A ladder of bounds on the lowest ¹A₁, ³A₁ and ³B₂ levels of LiHe₂H⁶⁺ (triangle with a tail, R = 1.25 bohr)

Two electrons move in the continuum around fixed nuclei: He(1), He(2) and Li form an equilateral triangle of side R, and H is a distance R beyond Li, on the line from the triangle's centre, where R = 1.25. In atomic units Ĥ = h₁ + h₂ + 1/r₁₂, with h = −∇²/2 − 2/r_He(1) − 2/r_He(2) − 3/r_Li − 1/r_H. Energies omit the nuclear repulsion, 3/1.25 + 4/1.25 + 2·6/1.25 + 2·2/2.415 ≈ 16.856. The point group is C2v, with He(1) at (0, 0.63, −0.70), He(2) at (0, −0.63, −0.70), Li at (0, 0, 0.39) and H at (0, 0, 1.64). In each of the sectors ¹A₁ (totally symmetric), ³A₁ and ³B₂ (transforming like y), the levels are E₀ ≤ E₁ ≤ …, with each multiplet counted once. Enclose E₀.

Bounds are rounded outwards (lower ones and ρ down, upper ones up). Percentage gaps come from the printed numbers.

The simplest bound unites the centres. With the hydrogen-like g_A = −∇²/2 − 8/r_A, h = (1/4)g_He(1) + (1/4)g_He(2) + (3/8)g_Li + (1/8)g_H, so dropping the repulsion and filling each g's shells gives at least −64 for singlets (1s²) and −40 for triplets (1s 2s). The states of h below −1.66 are counted by the eigenvalues above 1 of its Birman–Schwinger kernel. Expanding that in 2024 Sturmians, with a bound on the rest, shows that eigenvalue number 28 is at most 0.976, so there are only 27: 12×a₁ + 6×b₂ + 6×b₁ + 3×a₂. Gaussian orbitals |i⟩ approximate those, and 2×b₁ + b₂ + 4×a₁ + a₂ more allow for correlation. Bounds on their residuals prove h ≥ Σ eᵢ|i⟩⟨i| − 1.66(1 − P), where P projects on all 35. These are the main ones used below, with their radius about the centre of charge, their mean inverse distance from each kind of centre (which shows where they sit) and their e:

orbital | √⟨r²⟩ | ⟨1/r_He(1)⟩ | ⟨1/r_Li⟩ | ⟨1/r_H⟩ | e
1a₁ | 0.665 | 0.92 | 2.81 | 0.73 | −8.632
2a₁ | 1.03 | 1.46 | 1.25 | 0.52 | −6.429
1b₂ | 1.13 | 1.49 | 0.87 | 0.45 | −5.557
3a₁ | 1.6 | 0.56 | 1.03 | 1.28 | −4.133
2b₂ | 1.4 | 0.81 | 0.94 | 0.65 | −3.631
4a₁ | 1.6 | 0.75 | 0.82 | 0.55 | −3.403
5a₁ | 2.0 | 0.71 | 0.66 | 0.55 | −3.089
3b₂ | 2.3 | 0.61 | 0.54 | 0.37 | −2.634

¹A₁ has 16·17/2 (a₁⊗a₁) + 7·8/2 (b₂⊗b₂) + 8·9/2 (b₁⊗b₁) + 4·5/2 (a₂⊗a₂) = 210 configurations. ³A₁ has 16·15/2 (a₁⊗a₁) + 7·6/2 (b₂⊗b₂) + 8·7/2 (b₁⊗b₁) + 4·3/2 (a₂⊗a₂) = 175 configurations. ³B₂ has 16·7 (a₁⊗b₂) + 8·4 (b₁⊗a₂) = 144 configurations. Without repulsion a configuration has its bare energy, the sum of its e. A state with an electron outside P is only known to lie above −8.632 − 1.66 = −10.292, a ceiling on every bound from these orbitals. Bazley's projection restores part of the repulsion: by Cauchy–Schwarz, 1/r₁₂ is at least the operator that is (Q r₁₂ Q)⁻¹ on a set Q of configurations and 0 elsewhere, so that replacement lowers every level.

Alone in Q, a configuration is lifted by 1/⟨r₁₂⟩, which is less than its true ⟨1/r₁₂⟩, while the others stay at their bare energies. The lowest few are:

sector | configuration | bare | ⟨r₁₂⟩ | bare + 1/⟨r₁₂⟩ | ⟨1/r₁₂⟩
¹A₁ | (1a₁)² | −8.632 − 8.632 = −17.264 | 0.7880 | −15.99 | 1.75
¹A₁ | 1a₁ 2a₁ | −8.632 − 6.429 = −15.061 | 1.092 | −14.15 | 1.27
¹A₁ | (2a₁)² | −6.429 − 6.429 = −12.858 | 1.183 | −12.01 | 1.14
¹A₁ | 1a₁ 3a₁ | −8.632 − 4.133 = −12.765 | 1.447 | −12.07 | 0.963
³A₁ | 1a₁ 2a₁ | −8.632 − 6.429 = −15.061 | 1.348 | −14.32 | 0.837
³A₁ | 1a₁ 3a₁ | −8.632 − 4.133 = −12.765 | 1.512 | −12.10 | 0.774
³A₁ | 1a₁ 4a₁ | −8.632 − 3.403 = −12.035 | 1.644 | −11.43 | 0.708
³A₁ | 1a₁ 5a₁ | −8.632 − 3.089 = −11.721 | 2.074 | −11.24 | 0.581
³B₂ | 1a₁ 1b₂ | −8.632 − 5.557 = −14.189 | 1.380 | −13.46 | 0.819
³B₂ | 1a₁ 2b₂ | −8.632 − 3.631 = −12.263 | 1.448 | −11.57 | 0.815
³B₂ | 2a₁ 1b₂ | −6.429 − 5.557 = −11.986 | 1.447 | −11.29 | 0.782
³B₂ | 1a₁ 3b₂ | −8.632 − 2.634 = −11.266 | 2.311 | −10.83 | 0.519

With Q made of all configurations of the lowest orbitals (47 s in all), each sector's first two levels are bounded as follows:

orbitals | size of Q in ¹A₁ | E₀ ≥ | E₁ ≥ | size of Q in ³A₁ | E₀ ≥ | E₁ ≥ | size of Q in ³B₂ | E₀ ≥ | E₁ ≥
1 | 1 | −15.995 | −15.061 | 0 | −15.061 | −12.765 | 0 | −14.189 | −12.263
2 | 3 | −15.949 | −14.064 | 1 | −14.319 | −12.765 | 0 | −14.189 | −12.263
3 | 4 | −15.944 | −14.055 | 1 | −14.319 | −12.765 | 2 | −13.465 | −12.263
4 | 5 | −15.939 | −14.055 | 1 | −14.319 | −12.765 | 2 | −13.465 | −12.263
6 | 10 | −15.904 | −14.050 | 4 | −14.304 | −12.095 | 6 | −13.450 | −11.567
9 | 21 | −15.893 | −14.001 | 12 | −14.287 | −12.090 | 10 | −13.446 | −11.564
13 | 34 | −15.888 | −13.996 | 21 | −14.285 | −12.088 | 21 | −13.432 | −11.562
27 | 126 | −15.873 | −13.978 | 99 | −14.276 | −12.066 | 90 | −13.427 | −11.538
31 | 167 | −15.835 | −13.965 | 136 | −14.263 | −12.047 | 119 | −13.416 | −11.522
35 | 210 | −15.800 | −13.912 | 175 | −14.255 | −12.038 | 144 | −13.414 | −11.519

For a normalized ψ of K symmetrized correlated Gaussians, λ = ⟨Ĥ⟩ is an upper bound and r = (Ĥ − λ)ψ is the residual. If λ < ρ ≤ E₁, then (Ĥ − E₀)(Ĥ − ρ) ≥ 0, which gives Temple's E₀ ≥ λ − ‖r‖²/(ρ − λ). Even with half its kinetic energy, h is certified to stay above −14.3. So with T the electrons' kinetic energy and any s > 0, Ĥ + c ≥ (T + s)/2 for c = 28.6 + s/2. Dividing the product by Ĥ + c discounts the residual's short wavelengths, and gives the weighted bound E₀ ≥ λ − μ(ρ + c)/(ρ − λ) for a certified μ ≥ 2⟨r|(T + s)⁻¹|r⟩. Both norms are rounded up far enough to cover the rounding of λ.

¹A₁ has ρ = −13.912, s = 5 and c = 31.1:

K | λ | ‖r‖² | μ | Temple's bound | weighted bound | seconds
4 | −15.539 | 26.8 | 0.276 | −32.1 | −18.455 | 0.3
8 | −15.654 | 16.7 | 0.0847 | −25.25 | −16.490 | 0.6
16 | −15.685 | 9.82 | 0.0231 | −21.23 | −15.909 | 1.5
32 | −15.6945 | 4.37 | 0.00406 | −18.15 | −15.7337 | 3.1
64 | −15.69591 | 2.02 | 0.000587 | −16.83 | −15.70157 | 8.5
128 | −15.696118 | 0.795 | 5.94×10⁻⁵ | −16.142 | −15.696691 | 27
256 | −15.6961381 | 0.355 | 6.98×10⁻⁶ | −15.896 | −15.6962054 | 100

In the last row ρ − λ = 1.7841381, so the weighted bound subtracts 6.98×10⁻⁶·17.188/1.7841381 ≤ 0.0000673.

³A₁ has ρ = −12.038, s = 5 and c = 31.1:

K | λ | ‖r‖² | μ | Temple's bound | weighted bound | seconds
4 | −14.126 | 22.4 | 0.185 | −24.9 | −15.815 | 0.2
8 | −14.197 | 15.6 | 0.0775 | −21.43 | −14.882 | 0.6
16 | −14.228 | 8.74 | 0.0185 | −18.22 | −14.390 | 1.3
32 | −14.2360 | 4.13 | 0.00375 | −16.12 | −14.2686 | 2.9
64 | −14.23747 | 1.94 | 0.000521 | −15.120 | −14.24199 | 8.6
128 | −14.237656 | 1.03 | 7.40×10⁻⁵ | −14.706 | −14.238298 | 29
256 | −14.2376820 | 0.312 | 7.79×10⁻⁶ | −14.380 | −14.2377496 | 110

In the last row ρ − λ = 2.1996820, so the weighted bound subtracts 7.79×10⁻⁶·19.062/2.1996820 ≤ 0.0000676.

³B₂ has ρ = −11.519, s = 5 and c = 31.1:

K | λ | ‖r‖² | μ | Temple's bound | weighted bound | seconds
4 | −13.213 | 21.8 | 0.253 | −26.1 | −16.138 | 0.3
8 | −13.331 | 14.3 | 0.0926 | −21.23 | −14.332 | 0.7
16 | −13.373 | 9.76 | 0.0242 | −18.64 | −13.629 | 1.5
32 | −13.3825 | 4.16 | 0.00430 | −15.62 | −13.4277 | 3.5
64 | −13.38422 | 2.05 | 0.000588 | −14.49 | −13.39040 | 9.2
128 | −13.384429 | 0.778 | 7.96×10⁻⁵ | −13.802 | −13.385265 | 28
256 | −13.384456 | 0.377 | 1.02×10⁻⁵ | −13.587 | −13.384564 | 100

In the last row ρ − λ = 1.865456, so the weighted bound subtracts 1.02×10⁻⁵·19.581/1.865456 ≤ 0.000108.

Here are the lower bounds together. In brackets is each one's gap to the best upper bound, relative to the ionization energy (the ion's ground energy, from a separate trial function, less this level's upper bound: −8.630 + 15.696 = 7.066 for ¹A₁, −8.630 + 14.237 = 5.607 for ³A₁, −8.630 + 13.384 = 4.754 for ³B₂).

method | ¹A₁ | ³A₁ | ³B₂
united centres | −64 (684%) | −40 (459%) | −40 (560%)
bare | −17.264 (22%) | −15.061 (15%) | −14.189 (17%)
Bazley, one configuration | −15.995 (4.2%) | −14.319 (1.5%) | −13.465 (1.7%)
Bazley, 35 orbitals | −15.800 (1.5%) | −14.255 (0.31%) | −13.414 (0.62%)
Temple | −15.896 (2.8%) | −14.380 (2.5%) | −13.587 (4.3%)
weighted | −15.6962054 (0.00095%) | −14.2377496 (0.0012%) | −13.384564 (0.0023%)
E₀ ∈ | [−15.6962054, −15.6961381] | [−14.2377496, −14.2376820] | [−13.384564, −13.384456]

³A₁ − ¹A₁ is in [1.4583885, 1.4585234], and the first row whose bound on ³A₁ proves that order is "bare". ³B₂ − ¹A₁ is in [2.3115741, 2.3117494], and the first row whose bound on ³B₂ proves that order is "bare". Adding at least 16.856 for the centres puts ¹A₁ above 1.159, at least 8.381 above separated ground-state Li⁺ + He²⁺ + He²⁺ + H⁺ (at most −(3 − 5/16)² ≤ −7.222, by a screened 1s² trial function). Adding at least 16.856 for the centres puts ³A₁ above 2.618, at least 9.118 above separated ground-state Li²⁺ + He⁺ + He²⁺ + H⁺ (−9/2 − 2 = −6.5). The lowest triplet is ³A₁, as the same methods give ³B₂ ≥ −13.384564, ³B₁ ≥ −12.233 and ³A₂ ≥ −10.912. The last trial functions have these means, which are not bounds (Σ runs over the electrons, and equivalent centres are averaged):

state | kinetic energy | r₁₂ | 1/r₁₂ | Σ1/r_He(1) | Σ1/r_Li | Σ1/r_H
¹A₁ | 6.830 | 0.956 | 1.395 | 1.984 | 4.864 | 1.392
³A₁ | 7.623 | 1.40 | 0.801 | 2.363 | 3.985 | 1.256
³B₂ | 7.437 | 1.44 | 0.781 | 2.397 | 3.611 | 1.180